A particle in a polyiamond of 32 triangles

▲A ·· ·· ·· ▲B ▼C ▲D ·· ·· ··
▼E ▲F ▼G ▲H ▼I ▲J ▼K ▲L ▼M ··
·· ▼N ▲O ▼P ▲Q ▼R ▲S ▼T ▲U ▼V
▼W ▲X ▼Y ▲Z ▼a ▲b ▼c ▲d ▼e ··
·· ·· ·· ·· ·· ·· ·· ▼f ·· ··

These equilateral triangles of side 1 are joined along their common edges. Bound the lowest eigenvalue λ₁ of the continuum −∇² with hard walls. How fast do the bounds converge?

Bounds are rounded outwards (lower ones down, upper ones up), and the tabulated levels μ are rounded down. Gaps and errors come from the printed numbers.

The area is 8√3, so Faber–Krahn gives λ₁ ≥ 1.311. Along the three lattice directions, chord lengths ℓ are at most (5, 4, 4) in I, J, K, O, R, Y and Z; (5, 4, 3) in H, L, P, Q, S, T, U, a, c, d and e; (5, 3, 3) in b. Each chord costs at least π²/ℓ², |∇ψ|² is 2/3 of the three squared derivatives' sum, and no triangle, listed or not, has a smaller Σ1/ℓ² than the first, so λ₁ ≥ (2π²/3)(1/25 + 1/16 + 1/16) ≥ 1.085.

Crouzeix–Raviart functions are linear on each triangle and match only at edge midpoints. Their lowest level μ obeys μu = 16u − 4s, where s sums u over the other edges of an edge's two triangles. By Collatz–Wielandt, the largest s/u for any positive u on the 38 inner edges bounds μ from below:

edge | u | s | s/u ≤
AE | 4 | 13 | 3.250
BC | 17 | 44 + 17 = 61 | 3.589
BI | 44 | 17 + 65 + 77 = 159 | 3.614
CD | 17 | 17 + 42 = 59 | 3.471
DK | 42 | 17 + 75 + 59 = 151 | 3.596
EF | 13 | 4 + 21 + 19 = 44 | 3.385
FG | 21 | 13 + 19 + 43 = 75 | 3.572
FN | 19 | 13 + 21 + 34 = 68 | 3.579
GH | 43 | 21 + 65 + 70 = 156 | 3.628
HI | 65 | 44 + 43 + 70 + 77 = 234 | 3.600
HP | 70 | 43 + 65 + 63 + 83 = 254 | 3.629
IJ | 77 | 44 + 65 + 75 + 94 = 278 | 3.611
JK | 75 | 42 + 77 + 94 + 59 = 272 | 3.627
JR | 94 | 77 + 75 + 95 + 94 = 341 | 3.628
KL | 59 | 42 + 75 + 34 + 62 = 213 | 3.611
LM | 34 | 59 + 62 = 121 | 3.559
LT | 62 | 59 + 34 + 78 + 53 = 224 | 3.613
NO | 34 | 19 + 63 + 41 = 123 | 3.618
OP | 63 | 70 + 34 + 41 + 83 = 228 | 3.620
OY | 41 | 34 + 63 + 21 + 29 = 147 | 3.586
PQ | 83 | 70 + 63 + 95 + 73 = 301 | 3.627
QR | 95 | 94 + 83 + 73 + 94 = 344 | 3.622
Qa | 73 | 83 + 95 + 41 + 44 = 263 | 3.603
RS | 94 | 94 + 95 + 78 + 73 = 340 | 3.618
ST | 78 | 62 + 94 + 73 + 53 = 282 | 3.616
Sc | 73 | 94 + 78 + 45 + 46 = 263 | 3.603
TU | 53 | 62 + 78 + 23 + 29 = 192 | 3.623
UV | 23 | 53 + 29 = 82 | 3.566
Ue | 29 | 53 + 23 + 27 = 103 | 3.552
WX | 6 | 21 | 3.500
XY | 21 | 41 + 6 + 29 = 76 | 3.620
YZ | 29 | 41 + 21 + 41 = 103 | 3.552
Za | 41 | 73 + 29 + 44 = 146 | 3.561
ab | 44 | 73 + 41 + 45 = 159 | 3.614
bc | 45 | 73 + 44 + 46 = 163 | 3.623
cd | 46 | 73 + 45 + 27 + 21 = 166 | 3.609
de | 27 | 29 + 46 + 21 = 96 | 3.556
df | 21 | 46 + 27 = 73 | 3.477

So μ ≥ 16 − 4×127/35 = 52/35, from HP. Liu's bound 1/λ₁ ≤ 1/μ + (0.1893h)² allows for what such functions miss on triangles of side h. With h = 1 it gives λ₁ ≥ 1.410. From above, take a continuous piecewise linear ψ with these values on the lattice with h = 1/2, where dots lie on the wall:

     ·               ·   ·   ·
   ·   ·           ·   4   4   ·
 ·   0   ·   ·   ·   7   9   6   ·   ·   ·
   ·   1   4   7  11  14  13   9   3   ·
     ·   4   8  13  17  17  15   9   ·   ·   ·
       ·   6  12  16  18  17  13   7   2   ·
 ·   ·   ·   7  11  14  15  13   9   4   ·
   ·   0   2   5   7   8   8   7   4   ·
     ·   ·   ·   ·   ·   ·   ·   2   ·
                               ·   ·
                                 ·

With Σψ² = 4376 and Σψψ′ = 11657 over neighbouring pairs, λ₁ ≤ 32(13128 − 11657)/(13128 + 11657) ≤ 1.900. On finer meshes, the same two methods give:

h | edges | μ | lower | upper | gap/upper | time
1/2 | 172 | 1.69108 | 1.6658 | 1.8868 | 12% | 10 ms
1/4 | 728 | 1.740872 | 1.73411 | 1.80820 | 4.1% | 20 ms
1/8 | 2992 | 1.759087 | 1.75735 | 1.78343 | 1.5% | 50 ms
1/16 | 12128 | 1.765896 | 1.765459 | 1.775046 | 0.54% | 0.6 s (also bounding λ₂ to λ₅)

Given λ₂ ≥ 3.72 from the last mesh, Lehmann–Goerisch with 2737 quartic functions narrows this to 1.770194 ≤ λ₁ ≤ 1.770231.

Against λ₁ ≈ 1.770213, halving h divides the lower bound's error by 2.89, 2.81 and 2.71 in turn, and the upper bound's by 3.07, 2.87 and 2.73. The widest corners are 300°, where ψ grows as r^(3/5), so the factor should tend to 2^(6/5) = 2.30 rather than 4.